Electron capture from hydrogen (n = 3) into O⁷⁺ (n = 17)

An electron in ℝ³ has H = −½Δ − 8/r_A − 1/r_B in atomic units, with A and B fixed R apart. In ξ = (r_A+r_B)/R and η = (r_B−r_A)/R, the level 17tσ of OH⁸⁺ has axial angular momentum m = 0, 2 nodes in ξ and 14 nodes in η, and 18uσ has one more in η (the names are those of the united atom). How close do their energies E come for 95 ≤ R ≤ 130?

Bounds are rounded outwards (lower ones down, upper ones up). Percentages and the tables' bounds on the gap come from the printed numbers.

A's n = 17 parabolic state with n₁ = 2, n₂ = 14 has E ≈ −0.1107 − 1/R − 153/(4R²) − 2601/(2R³), and B's n = 3 state with n₂ = 0 has E ≈ −1/18 − 8/R + 72/R² − 576/R³. To order 1/R these uncertified curves meet at 7/(287/5202) = 127, and with all their terms at 107. Their combinations have 14 + 0 = 14 or 15 nodes in η.

With E = −2p²/R², 2r_Ar_B(H−E) is the sum of X = −∂(ξ²−1)∂ + p²(ξ²−1) − 9Rξ on ξ > 1 and Y = −∂(1−η²)∂ + p²(1−η²) − 7Rη on |η| < 1. Both levels use X's third eigenvalue α, with Y's 15th or 16th β. Those never coincide, so 17tσ and 18uσ can't cross. As α + β grows with p and vanishes at a level, the level is above a trial energy exactly when α + β > 0 there. On Laguerre and Legendre series, X and Y are diagonal plus a sum of squares. Dropping the squares beyond a cut gives exact floors under α and β, and zeroing the coefficients beyond it gives ceilings.
At R = 106.5644 and p = 26.6411, 17tσ has α ≤ −781.0269 and β ≤ 781.0261, so α + β ≤ −0.0008, and 18uσ has α ≥ −781.0270 and β ≥ 781.0279, so α + β ≥ 0.0009. In Y, 709.7(1−η²) − 746.0η crests at η = −0.53 with the value 905.7, 124.7 above 17tσ's β ≈ 781.0, so the electron has to tunnel from B to A.

At 106.5644, cuts at N Laguerre and L Legendre terms give:
N | L | 17tσ | 18uσ | apart by at least | time
6 | 39 | [−0.1273, −0.1249] | [−0.1253, −0.1235] | overlap | 60 ms
6 | 42 | [−0.12553, −0.12498] | [−0.12525, −0.12485] | overlap | 70 ms
6 | 46 | [−0.12525, −0.12499] | [−0.12509, −0.12498] | overlap | 70 ms
7 | 46 | [−0.1250060, −0.1249996] | [−0.1250054, −0.1249986] | overlap | 80 ms
8 | 50 | [−0.125000343, −0.125000253] | [−0.124999781, −0.124999693] | 0.000000472 | 80 ms
10 | 50 | [−0.125000266, −0.125000260] | [−0.124999706, −0.124999700] | 0.000000554 | 80 ms

From 95 to 130 the two trade places. The last column has each one's probability (uncertified) of being on B's side of the crest in Y's potential.
R | 17tσ | 18uσ | gap ≤ | on B
95 | [−0.1329, −0.1328] | [−0.1278, −0.1277] | 0.0052 | >0.99, <0.01
106.562 | [−0.1250016, −0.1250015] | [−0.1250004, −0.1250003] | 1.3×10⁻⁶ | 0.93, 0.07
106.5635 | [−0.12500068, −0.12500067] | [−0.12500002, −0.12500001] | 6.7×10⁻⁷ | 0.76, 0.24
106.5644 | [−0.1250002616, −0.1250002615] | [−0.1249997018, −0.1249997017] | 5.60×10⁻⁷ | 0.48, 0.52
106.565 | [−0.12500005, −0.12500004] | [−0.12499944, −0.12499943] | 6.2×10⁻⁷ | 0.29, 0.71
106.567 | [−0.1249996, −0.1249995] | [−0.1249984, −0.1249983] | 1.3×10⁻⁶ | 0.06, 0.94
130 | [−0.1215, −0.1214] | [−0.1133, −0.1132] | 0.0083 | <0.01, >0.99

A table says nothing between its rows, but the product RE falls as R grows, by the virial theorem. So on a stretch [x, y] the gap is at least (y × 18uσ's floor at y − x × 17tσ's ceiling at x)/y. For instance,
on [122, 130], (122×0.1224 − 130×0.1133)/130 ≥ 0.00156;
on [116.8, 122], (116.8×0.1231 − 122×0.1168)/122 ≥ 0.00105;
on [113.4, 116.8], (113.4×0.1237 − 116.8×0.1194)/116.8 ≥ 0.000699;
on [106.56444, 106.56471], (106.56444×0.12500024 − 106.56471×0.12499957)/106.56471 ≥ 3.53×10⁻⁷;
on [106.56418, 106.56444], (106.56418×0.12500035 − 106.56444×0.12499969)/106.56444 ≥ 3.55×10⁻⁷;
on [106.5639, 106.56418], (106.5639×0.12500047 − 106.56418×0.12499979)/106.56418 ≥ 3.51×10⁻⁷;
on [97.8, 100.9], (97.8×0.1307 − 100.9×0.1263)/100.9 ≥ 0.000384;
on [95, 97.8], (95×0.1328 − 97.8×0.1271)/97.8 ≥ 0.00189.
55 stretches prove a gap of at least 3.00×10⁻⁷, 78 stretches (4.2 s) prove 5.10×10⁻⁷, and 125 stretches (6.4 s) prove 5.50×10⁻⁷. So the least gap is in [5.50×10⁻⁷, 5.60×10⁻⁷], which fixes it to 1.8%; its top end is 0.0010% of hydrogen's n = 3 binding energy.

The slopes of the two series differ by 7/R² − 221/R³ − 2174/R⁴ = 0.000414 at R = 107. With that, Landau–Zener theory (no bound) gives even odds of capture in one passage at the radial speed π(5.60×10⁻⁷)²/(2 ln 2 × 0.000414) = 1.7×10⁻⁹.